The best order of 8 unequal ions in a linear harmonic trap

8 classical particles move on the x axis: 1 of kind A (charge q = 1, trap energy 0.5x²), 4 of kind B (charge q = 2, trap energy 0.5x²), 2 of kind C (charge q = 3, trap energy 0.5x²) and 1 of kind D (charge q = 6, trap energy 0.5x²). A pair at distance r adds qq′/r. Find the order in the ground state, and enclose its energy E₀.

Bounds, including the cost of other orders, are rounded outwards (lower ones down, upper ones up), and the closest rival's energy down and its slack up. Percentages come from the printed bounds.

Clusters first. Write each trap energy as kx²/2. The k total 8, so Lagrange's identity bounds the trap energy below by Σ_pairs kk′r²/16, and each pair can be minimized alone.
pair | number | energy | best r | minimum
AB | 4 | (1/16)r² + 2/r | 2.52 | 1.1906
AC | 2 | (1/16)r² + 3/r | 2.884 | 1.5601
AD | 1 | (1/16)r² + 6/r | 3.634 | 2.4764
BB | 6 | (1/16)r² + 4/r | 3.175 | 1.8899
BC | 8 | (1/16)r² + 6/r | 3.634 | 2.4764
BD | 4 | (1/16)r² + 12/r | 4.579 | 3.9311
CC | 1 | (1/16)r² + 9/r | 4.16 | 3.2451
CD | 2 | (1/16)r² + 18/r | 5.241 | 5.1512
So E₀ ≥ 70.78. The sum of a triple's three such pair energies has the minimum (certified as below) BAB 4.500 (×6), BAC 5.433 (×8), BAD 7.761 (×4), CAC 6.535 (×1), CAD 9.294 (×2), BBB 6.326 (×4), BBC 7.503 (×12), BBD 10.417 (×6), CBC 8.833 (×4), CBD 12.141 (×8), CCD 14.685 (×1). Each pair lies in 6 triples, and dividing the total by 6 gives E₀ ≥ 75.26. The 70 clusters of 4, divided by 15, give 79.59. The 56 clusters of 5, divided by 20, give 82.94.

In a fixed order each pair energy is convex in x′ − x, so it lies above its tangent at trial positions, a constant force qq′/r². The particles then decouple. With G the net force on one from the others, minimizing kx²/2 − Gx gives E ≥ E_trial − Σ (kx − G)²/(2k) for that whole order. Take CCBBABBD at −4.5, −2.74, −1.4, −0.36, 0.45, 1.3, 2.45, 4.79. For each later particle, a row gives the distance, the pair energy and the force on that particle.
C₁ | 1.76, 5.11364, 2.905 | 3.1, 1.93548, 0.624 | 4.14, 1.44928, 0.35 | 4.95, 0.60606, 0.122 | 5.8, 1.03448, 0.178 | 6.95, 0.86331, 0.124 | 9.29, 1.93757, 0.209
C₂ | 1.34, 4.47761, 3.342 | 2.38, 2.52101, 1.059 | 3.19, 0.94044, 0.295 | 4.04, 1.48515, 0.368 | 5.19, 1.15607, 0.223 | 7.53, 2.39044, 0.317
B₃ | 1.04, 3.84615, 3.698 | 1.85, 1.08108, 0.584 | 2.7, 1.48148, 0.549 | 3.85, 1.03896, 0.27 | 6.19, 1.93861, 0.313
B₄ | 0.81, 2.46914, 3.048 | 1.66, 2.40964, 1.452 | 2.81, 1.42349, 0.507 | 5.15, 2.3301, 0.452
A₅ | 0.85, 2.35294, 2.768 | 2, 1, 0.5 | 4.34, 1.38249, 0.319
B₆ | 1.15, 3.47826, 3.025 | 3.49, 3.4384, 0.985
B₇ | 2.34, 5.12821, 2.192
particle | G | kx | slack
C₁ | −4.512 | −4.5 | 7.2×10⁻⁵
C₂ | −2.699 | −2.74 | 0.00084
B₃ | −1.448 | −1.4 | 0.0012
B₄ | −0.352 | −0.36 | 3.2×10⁻⁵
A₅ | 0.462 | 0.45 | 7.2×10⁻⁵
B₆ | 1.305 | 1.3 | 1.3×10⁻⁵
B₇ | 2.457 | 2.45 | 2.5×10⁻⁵
D₈ | 4.787 | 4.79 | 4.5×10⁻⁶
The rows' pair energies sum to 12.93982 + 12.97072 + 9.38628 + 8.63237 + 4.73543 + 6.91666 + 5.12821, and the trap adds 30.34315. The minimum for CCBBABBD is therefore in [91.0503, 91.0527].

trial for CCBBABBD | lower | upper | gap/E₀
equal spacing 1.3 from −4.55, matched to the equilibrium | 32 | 98 | 72%
equilibrium rounded to 0.1 | 89.6 | 91.2 | 1.8%
equilibrium rounded to 0.01 | 91.0503 | 91.0527 | 0.0026%
equilibrium rounded to 0.001 | 91.052417 | 91.052485 | 7.5×10⁻⁵%
Measured from the final upper bound, the cluster bounds leave 22%, 17%, 13% and 8.9%.

The closest rival, CCBABBBD, taken at −4.46, −2.69, −1.35, −0.5, 0.31, 1.35, 2.5, 4.83, has the unbalanced forces 0.002, 0.02, −0.041, 0.019, 0.001, 0.011, −0.013, 0.011, so it can't go below its energy less its slack, 91.0645 − 0.0015 = 91.063. Certifying all 420 orders (up to reflection) at their equilibria, in interval arithmetic, took 0.6 s. The table has the lowest 14 and the highest two.
rank | order | spacings | E, at least
1 | CCBBABBD | 1.76, 1.34, 1.04, 0.81, 0.85, 1.15, 2.34 | 91.052480
2 | CCBABBBD | 1.77, 1.34, 0.85, 0.81, 1.04, 1.15, 2.33 | 91.0644
3 | CBBBABCD | 1.61, 1.12, 1.03, 0.81, 0.85, 1.35, 2.51 | 91.324
4 | CBBABBCD | 1.62, 1.12, 0.85, 0.80, 1.04, 1.35, 2.50 | 91.418
5 | CCBBBABD | 1.76, 1.33, 1.04, 1.01, 0.81, 0.96, 2.35 | 91.487
6 | CCABBBBD | 1.78, 1.14, 0.82, 1.01, 1.04, 1.15, 2.33 | 91.512
7 | CBBBBACD | 1.61, 1.12, 1.03, 1.01, 0.82, 1.15, 2.52 | 91.662
8 | CBCABBBD | 1.61, 1.27, 1.01, 0.82, 1.04, 1.15, 2.33 | 91.925
9 | CBCBABBD | 1.61, 1.27, 1.21, 0.81, 0.85, 1.15, 2.34 | 91.949
10 | CBABBBCD | 1.63, 0.94, 0.80, 1.00, 1.04, 1.35, 2.50 | 91.957
11 | CBBBACBD | 1.61, 1.12, 1.03, 0.82, 1.01, 1.31, 2.34 | 92.044
12 | CBBABCBD | 1.62, 1.12, 0.85, 0.80, 1.21, 1.30, 2.33 | 92.17
13 | CBBCABBD | 1.61, 1.12, 1.19, 0.96, 0.86, 1.15, 2.34 | 92.32
14 | CBCBBABD | 1.60, 1.26, 1.21, 1.01, 0.81, 0.96, 2.35 | 92.40
419 | ABCDCBBB | 0.82, 1.16, 1.70, 1.71, 1.15, 1.07, 1.24 | 111.43
420 | ABBCDCBB | 0.84, 1.03, 1.14, 1.70, 1.72, 1.20, 1.23 | 111.62
The first equilibrium's energy is at most 91.052481. So 91.052480 ≤ E₀ ≤ 91.052481, and the ground state is CCBBABBD. Any inequivalent order costs at least 0.011 more, about 0.012% of E₀.